Blume–Capel model on the Shastry–Sutherland lattice, with J₁, J₂, J₃ and D

The infinite Shastry–Sutherland lattice has sites (1,−2), (−2,−1), (2,1), (−1,2), repeated with periods (6,0) and (0,6), with metric R² = x² + y². Each site has a spin S = 0 or ±1, and H = Σ J SᵢSⱼ + Σ D Sᵢ², counting each pair once, with couplings labelled by symmetry class.

class | R² | example | pairs per site
1 | 8 | (4,−1) to (2,1) | 1/2
2 | 10 | (2,1) to (−1,2) | 2
3 | 20 | (−2,−1) to (2,1) | 1

Bound the ground-state energy per site, E₀, for (J₁, J₂, J₃, D) = (12, −5, −1, 8), (−4, 2, 4, 3), (3, −1, −1, 1), (12, −10, 3, 8), (10, 4, 1, 6), (8, 5, 2, 5) and (−4, 2, 1, 2).

With spatial averages Q = ⟨S²⟩ and C = ⟨SᵢSⱼ⟩, the energy per site is E = (1/2)J₁C₁ + 2J₂C₂ + J₃C₃ + DQ. An inequality that holds in every state of a small cluster can be averaged over all the cluster's symmetry images. That makes it a linear constraint on these moments in any configuration, periodic or not. Below, a, b, c, … are the values on a cluster's sites, in order, and brackets give the classes of their pairs. Each step adds a constraint that the last optimum violates, and minimizes E again. The steps were picked from a wider search, with the final certificate known.

For (12, −5, −1, 8), E = 8Q + 6C₁ − 10C₂ − C₃. Term by term, E ≥ −17 at the moments (Q, C₁, C₂, C₃) = (0, −1, 1, 1).
On the pair a (2,1), b (−1,2) [in class 2], the integer N = a−b has ⟨N⟩ = 0 and ⟨N²⟩ = 2Q − 2C₂, so N(N−1) ≥ 0 gives L₁ = Q − C₂ ≥ 0. It was −1 at the last optimum; now linear programming gives E ≥ −9 at (1, −1, 1, 1).
On the triangle a (2,1), b (−1,2), c (1,4) [bc in class 1; ab, ac in 2], (b+c−2a)(b+c−2a−1) ≥ 0 gives L₂ = 3Q + C₁ − 4C₂ ≥ 0. It was −2; now E ≥ −9/2 at (0, −1, −1/4, 1).
On (−2,−1), (2,1) [in class 3], (a−b)(a−b−1) ≥ 0 gives L₃ = Q − C₃ ≥ 0. It was −1; now E ≥ −4 at (1, −1, 1/2, 1).
On the sites of L₂, b² + c² − ab − ac + 2bc ≥ 0 in all 3³ states, so L₄ = Q + C₁ − C₂ ≥ 0. It was −1/2; now E ≥ −5/3 at (1, −1/3, 2/3, 1).
On the sites of L₂, 2a² + b² + c² − 3ab − 3ac + 2bc ≥ 0 in all 3³ states, so L₅ = 2Q + C₁ − 3C₂ ≥ 0. It was −1/3; now E ≥ −1 at (1, −1/2, 1/2, 1).
On the sites of L₂, −ab − ac + bc ≥ −1 in all 3³ states, so L₆ = 1 + C₁ − 2C₂ ≥ 0. It was −1/2; now E ≥ −2/3 at (2/3, −1/3, 1/3, 2/3).
On a (1,−2), b (4,−1), c (2,1), d (−1,2), e (5,2), f (1,4), add these lines, whose means follow the arrows:
  2(b² + c²) + a² + d² + e² + f² → 8Q
  3bc + 2df → 5C₁
  −(ac + ce) − 2(ab + be + cd + cf) → −10C₂
  −(ad + ef) → −2C₃
Over 3⁶ states the least sum is 0, so L₇ = 8Q + 5C₁ − 10C₂ − 2C₃ ≥ 0. It was −1; now E ≥ −1/6 at (2/3, −1/3, 1/3, 1/6).
The certificate is E + 1/6 = (8/3)L₄ + (2/3)L₅ + (1/6)L₆ + (1/2)L₇, in which no term is negative. From above, a search of periodic cells suggests S = −1 where y ≡ 1, 4, 5, 8 mod 18; S = +1 for 10, 13, 14, 17; otherwise S = 0 (12-site cell). Per cell SᵢSⱼ sums to −2 over 6, 8 over 24 and 2 over 12 pairs, which matches the optimum, so E₀ = −1/6.
Relative to the ordering energy (a uniformly random configuration’s energy minus this one’s), 16/3 + 1/6 = 11/2, the gap went 306%, 161%, 79%, 70%, 27%, 15%, 9.1%, 0, and dropping one constraint reopens it to 30% (L₄), 2.4% (L₅), 1.5% (L₆) or 9.1% (L₇). For general couplings the multipliers are (2J₁ + 4J₂ + 4J₃ + D)/3 on L₄, (4J₃ + D − J₁ − 2J₂)/3 on L₅, (J₁ − 4J₂ − J₃ − 4D)/6 on L₆ and −J₃/2 on L₇. Varying D alone, the proof holds for 6 ≤ D ≤ 33/4. Above 33/4 the structure is beaten by S = 0 everywhere, with moments (0, 0, 0, 0).

For (−4, 2, 4, 3), E = 3Q − 2C₁ + 4C₂ + 4C₃. With L₁ to L₇, E ≥ −10 at (0, 1, −1, −1).
On (4,−1), (2,1) [in class 1], (a−b)(a−b−1) ≥ 0 gives L₈ = Q − C₁ ≥ 0. It was −1; now E ≥ −8 at (0, 0, −1, −1).
On the sites of L₁, b² + ab ≥ 0 in all 3² states, so L₉ = Q + C₂ ≥ 0. It was −1; now E ≥ −7 at (1, 1, −1, −1).
On (1,−2), (2,1), (−1,2) [ab, bc in 2; ac in 3], a² + c² + ab + 2ac + bc ≥ 0 in all 3³ states, so L₁₀ = Q + C₂ + C₃ ≥ 0. It was −1; now E ≥ −3 at (1, 1, −1, 0).
The certificate is E + 3 = 4L₁₀ + (1 − Q) + 2(1 − C₁). Take S = −1 where x + y ≡ 1 mod 4; otherwise S = +1 (8-site cell). Per cell SᵢSⱼ sums to 4 over 4, 0 over 16 and −8 over 8 pairs, and the moments are (1, 1, 0, −1), so E₀ = −3.
Relative to the ordering energy, 2 + 3 = 5, the gap went 140%, 100%, 80%, 0, and dropping one constraint reopens it to 80% (L₁₀). The simpler choice of S = 0 everywhere has moments (0, 0, 0, 0), so the certificate's nonzero terms are 1 − Q = 1 and 1 − C₁ = 1, and it lies 1 + 2·1 = 3 above the lower bound.

For (3, −1, −1, 1), E = Q + (3/2)C₁ − 2C₂ − C₃. With L₁ to L₁₀, E ≥ −3/2 at (1, −1, 0, 1).
The certificate is E + 3/2 = L₃ + L₆ + (1/2)(1 + C₁). Take S = −1 where 3x + y ≡ 1, 11 mod 12; otherwise S = +1 (8-site cell). Per cell SᵢSⱼ sums to −4 over 4, 0 over 16 and 8 over 8 pairs, which matches the optimum, so E₀ = −3/2.
Relative to the ordering energy, 2/3 + 3/2 = 13/6, dropping one constraint reopens the gap to 4.6% (L₆). Dropping just L₃ costs nothing. For general couplings the multipliers are −J₃ on L₃, J₃ + D on L₄, (−2J₂ − J₃ − D)/2 on L₆ and (J₁ + 2J₂ − J₃ − D)/2 on (1 + C₁). Varying J₂ alone, the proof holds for −3/2 ≤ J₂ ≤ 0. Below −3/2 the structure is beaten by S = −1 everywhere, with moments (1, 1, 1, 1).

For (12, −10, 3, 8), E = 8Q + 6C₁ − 20C₂ + 3C₃. With L₁ to L₁₀, E ≥ −9 at (1, 1, 1, −1).
On a (1,−2), b (−2,−1), c (4,−1), d (2,1), e (−1,2), f (5,2), g (1,4), k (4,5), add:
  4d² + a² + e² + f² + g² → 8Q
  4cd + 2eg → 6C₁
  −(ab + be + fk + gk) − 2(ac + cf) − 4(ad + de + df + dg) → −24C₂
  2(ae + fg) + bd + dk → 6C₃
Over 3⁸ states the least sum is −4, so L₁₁ = 2 + 4Q + 3C₁ − 12C₂ + 3C₃ ≥ 0. It was −6; now E ≥ −3 at (2/3, −1/3, 1/3, 1/9).
The certificate is E + 3 = 2L₅ + L₆ + L₁₁. Take S = −1 everywhere. Per cell SᵢSⱼ sums to 2 over 2, 8 over 8 and 4 over 4 pairs, and the moments are (1, 1, 1, 1), so E₀ = −3.
Relative to the ordering energy, 16/3 + 3 = 25/3, the gap went 72%, 0, and dropping one constraint reopens it to 2.6% (L₅), 4.0% (L₆) or 72% (L₁₁).

For (10, 4, 1, 6), E = 6Q + 5C₁ + 8C₂ + C₃. With L₁ to L₁₁, E ≥ −7 at (1, −1, −1, 0).
On the sites of L₂, b² + c² + ab + ac + 2bc ≥ 0 in all 3³ states, so L₁₂ = Q + C₁ + C₂ ≥ 0. It was −1; now E ≥ −2 at (1, 0, −1, 0).
On the sites of L₁₀, b² + c² + ab + ac + 2bc ≥ 0 in all 3³ states, so L₁₃ = 2Q + 3C₂ + C₃ ≥ 0. It was −1; now E ≥ −1 at (1, −1/2, −1/2, −1/2).
On the sites of L₂, ab + ac + bc ≥ −1 in all 3³ states, so L₁₄ = 1 + C₁ + 2C₂ ≥ 0. It was −1/2; now E ≥ −2/3 at (2/3, −1/3, −1/3, −1/3).
On a (−1,−4), b (1,−2), c (−2,−1), d (4,−1), e (−4,1), f (2,1), g (−1,2), k (1,4), add:
  4(b² + c² + f² + g²) + 2(a² + d² + e² + k²) → 24Q
  4(ab + ce + df + gk) → 16C₁
  6(bc + bf + cg + fg) + 3(ac + bd + eg + fk) → 36C₂
  4(bg + cf) → 8C₃
  af + be + ck + dg − (ad + ae + dk + ek) → 0, in a further class 5, with R² = 34
Over 3⁸ states the least sum is 0, so L₁₅ = 6Q + 4C₁ + 9C₂ + 2C₃ ≥ 0. It was −1; now E ≥ −2/9 at (5/9, −1/9, −4/9, 5/9).
On the sites of L₂, 2a² + b² + c² + 3ab + 3ac + 2bc ≥ 0 in all 3³ states, so L₁₆ = 2Q + C₁ + 3C₂ ≥ 0. It was −1/3; now E ≥ −1/6 at (2/3, −1/3, −1/3, 1/6).
The certificate is E + 1/6 = (8/3)L₁₂ + (1/6)L₁₄ + (1/2)L₁₅ + (1/6)L₁₆. Take S = −1 where y ≡ 1, 5 mod 9; S = +1 for 4, 8; otherwise S = 0 (12-site cell). Per cell SᵢSⱼ sums to −2 over 6, −8 over 24 and 2 over 12 pairs, which matches the optimum, so E₀ = −1/6.
Relative to the ordering energy, 4 + 1/6 = 25/6, the gap went 164%, 44%, 20%, 12%, 1.3%, 0, and dropping one constraint reopens it to 18% (L₁₂), 2.0% (L₁₄), 12% (L₁₅) or 1.3% (L₁₆). As C₂ = −1/3 − (2/3)L₁₂ + (1/3)L₁₄ + (1/3)L₁₆, any configuration within ε of E₀ has −1/3 − (1/4)ε ≤ C₂ ≤ −1/3 + 2ε.

For (8, 5, 2, 5), E = 5Q + 4C₁ + 10C₂ + 2C₃. With L₁ to L₁₆, E ≥ −4/3 at (8/9, −1/9, −4/9, −4/9).
On the sites of L₇, add:
  3c² + a² + b² + d² + e² + f² → 8Q
  5bc + 3df → 8C₁
  4(ac + cd + ce + cf) + 3(ab + be) → 22C₂
  2(ad + ef) → 4C₃
Over 3⁶ states the least sum is −4, so L₁₇ = 2 + 4Q + 4C₁ + 11C₂ + 2C₃ ≥ 0. It was −2/3; now E ≥ −1 at (3/5, 0, −2/5, 0).
The certificate is E + 1 = (1/2)L₁₅ + (1/2)L₁₇. Take S = −1 where y ≡ 1 mod 3; otherwise S = +1 (4-site cell). Per cell SᵢSⱼ sums to −2 over 2, 0 over 8 and −4 over 4 pairs, and the moments are (1, −1, 0, −1), so E₀ = −1.
Relative to the ordering energy, 10/3 + 1 = 13/3, the gap went 7.7%, 0, and dropping one constraint reopens it to 7.7% (L₁₅) or 7.7% (L₁₇).

For (−4, 2, 1, 2), E = 2Q − 2C₁ + 4C₂ + C₃. With L₁ to L₁₇, E ≥ −3 at (1, 1, −1, 1).
The certificate is E + 3 = L₁₃ + 2(1 − C₁) + (1 + C₂). Take S = −1 where x ≡ 1 mod 2; otherwise S = +1 (4-site cell). Per cell SᵢSⱼ sums to 2 over 2, −8 over 8 and 4 over 4 pairs, which matches the optimum, so E₀ = −3.
Relative to the ordering energy, 4/3 + 3 = 13/3, dropping one constraint reopens the gap to 15% (L₁₃). For general couplings the multipliers are D − 2J₃ on L₈, J₃ on L₁₃, (4J₃ − J₁ − 2D)/2 on (1 − C₁) and 2J₂ − 3J₃ on (1 + C₂). Varying J₂ alone, the proof holds for J₂ ≥ 3/2.

The searches whose results were kept took 0.6 s.